A one-dimensional mixture of three Bose gases and one Fermi gas with contact repulsion

Spinless particles fill an infinite line, with ħ = 1, total density 1 and pair potentials λc δ(x − x′). We bound the ground-state energy per particle, E, at λ = 0.02, 0.2, 1 and 2.

Species | Density | Mass | c with A | c with B | c with C | c with D
A (boson) | 0.1 | 1 | 6 | 2 | 2 | 0
B (boson) | 0.5 | 1 | 2 | 5 | 2 | 0
C (boson) | 0.1 | 2 | 2 | 2 | 6 | 6
D (fermion) | 0.3 | 2 | 0 | 0 | 6 | –

Bounds on E and e(γ) are rounded outwards (lower ones down, upper ones up). Gaps come from the printed numbers.

A Lieb–Liniger gas of density n, inverse mass μ and coupling g has the energy density μn³e(γ)/2, with γ = g/(μn). Here e rises from γ at weak coupling to π²/3, and is enclosed from its integral equation, at the unrounded γ. The lowest state of any symmetry is bosonic, so this is a lower bound for any set of species that share μ and g. Split H into such pieces, where the μ's of those that hold a species add to at most its 1/mass, and the g's of those that hold a pair to at most its λc. The pieces' energies add to a lower bound. Like fermions never meet, so their coupling counts as ∞.

λ | Piece | n | μ | g | γ | e(γ) ≥ | Energy
0.02 | ABC | 0.7 | 0.47 | 0.04 | 0.122 | 0.10454 | 0.008426
0.02 | CD | 0.4 | 0.025 | 0.08 | 8.00 | 2.1463 | 0.001717
0.02 | A | 0.1 | 0.53 | 0.08 | 1.51 | 0.86610 | 0.000230
0.02 | B | 0.5 | 0.53 | 0.06 | 0.226 | 0.18399 | 0.006095
0.02 | D | 0.3 | 0.475 | ∞ | ∞ | 3.2898 | 0.021096
So E ≥ 0.03756. Unused coupling: CD 0.04.
0.2 | ABC | 0.7 | 0.37 | 0.4 | 1.54 | 0.8802 | 0.05585
0.2 | CD | 0.4 | 0.129 | 0.8 | 15.5 | 2.590 | 0.01069
0.2 | A | 0.1 | 0.63 | 0.8 | 12.7 | 2.471 | 0.00078
0.2 | B | 0.5 | 0.63 | 0.6 | 1.90 | 1.016 | 0.04001
0.2 | D | 0.3 | 0.371 | ∞ | ∞ | 3.289 | 0.01647
So E ≥ 0.1238. Unused coupling: CD 0.4.
1 | ABC | 0.7 | 0.5 | 2 | 5.71 | 1.878 | 0.1610
1 | A | 0.1 | 0.5 | 4 | 80.0 | 3.131 | 0.0008
1 | B | 0.5 | 0.5 | 3 | 12.0 | 2.434 | 0.0761
1 | D | 0.3 | 0.5 | ∞ | ∞ | 3.289 | 0.0222
So E ≥ 0.260. Unused coupling: CC 4, CD 6.
2 | ABC | 0.7 | 0.5 | 3.7 | 10.6 | 2.349 | 0.2014
2 | AB | 0.6 | 0.063 | 0.3 | 7.94 | 2.140 | 0.0146
2 | A | 0.1 | 0.437 | 8 | 183 | 3.219 | 0.0007
2 | B | 0.5 | 0.437 | 6 | 27.5 | 2.860 | 0.0781
2 | D | 0.3 | 0.5 | ∞ | ∞ | 3.289 | 0.0222
So E ≥ 0.317. Unused coupling: AC 0.3, BC 0.3, CC 8.3, CD 12.

From above, a group of species shares one Lieb–Liniger wavefunction, with μ averaged over its particles and g over its pairs. Groups that overlap are independent, and add the mean field λc n n′ for each two of their species. Separate domains divide the line; n is then the density inside one, and its energy is weighted by its share.

λ | Group | Domain (share) | n | μ | g | γ | e(γ) ≤ | Energy
0.02 | A | 1 (1) | 0.1 | 1 | 0.12 | 1.20 | 0.73339 | 0.000367
0.02 | B | 1 (1) | 0.5 | 1 | 0.1 | 0.200 | 0.16463 | 0.010289
0.02 | C | 1 (1) | 0.1 | 0.5 | 0.12 | 2.40 | 1.1815 | 0.000295
0.02 | D | 1 (1) | 0.3 | 0.5 | ∞ | ∞ | 3.2899 | 0.022207
Mean field adds 0.008000, so E ≤ 0.04116.
0.2 | A | 1 (0.87) | 10/87 | 1 | 1.2 | 10.4 | 2.342 | 0.00155
0.2 | B | 1 (0.87) | 50/87 | 1 | 1 | 1.74 | 0.9564 | 0.07897
0.2 | D | 1 (0.87) | 10/29 | 0.5 | ∞ | ∞ | 3.290 | 0.02934
0.2 | C | 2 (0.13) | 10/13 | 0.5 | 1.2 | 3.12 | 1.384 | 0.02047
Mean field adds 0.02299, so E ≤ 0.1534.
1 | AB | 1 (0.87) | 20/29 | 1 | 151/36 | 6.08 | 1.930 | 0.2754
1 | D | 1 (0.87) | 10/29 | 0.5 | ∞ | ∞ | 3.290 | 0.0293
1 | C | 2 (0.13) | 10/13 | 0.5 | 6 | 15.6 | 2.595 | 0.0384
So E ≤ 0.344.
2 | AB | 1 (0.88) | 15/22 | 1 | 151/18 | 12.3 | 2.451 | 0.3418
2 | D | 1 (0.88) | 15/44 | 0.5 | ∞ | ∞ | 3.290 | 0.0287
2 | C | 2 (0.12) | 5/6 | 0.5 | 12 | 28.8 | 2.879 | 0.0500
So E ≤ 0.421.

Method | λ = 0.02 | λ = 0.2 | λ = 1 | λ = 2
E ≥, pieces of one species (0.03 s per λ) | 0.03315 | 0.0897 | 0.168 | 0.194
E ≥, pieces of up to two species (0.08 s) | 0.03721 | 0.1213 | 0.249 | 0.297
E ≥, pieces of up to three species (0.1 s) | 0.03756 | 0.1238 | 0.260 | 0.317
E ≥, pieces of up to four species (0.1 s) | 0.03756 | 0.1238 | 0.260 | 0.317
E ≤, all independent | 0.04116 | 0.1698 | 0.569 | 0.995
E ≤, one group | 1.31595 | 1.3160 | 1.316 | 1.316
E ≤, all apart | 0.11875 | 0.4114 | 0.842 | 1.011
E ≤, best grouping | 0.04116 | 0.1534 | 0.344 | 0.421
best gap/upper bound | 8.7% | 19% | 24% | 25%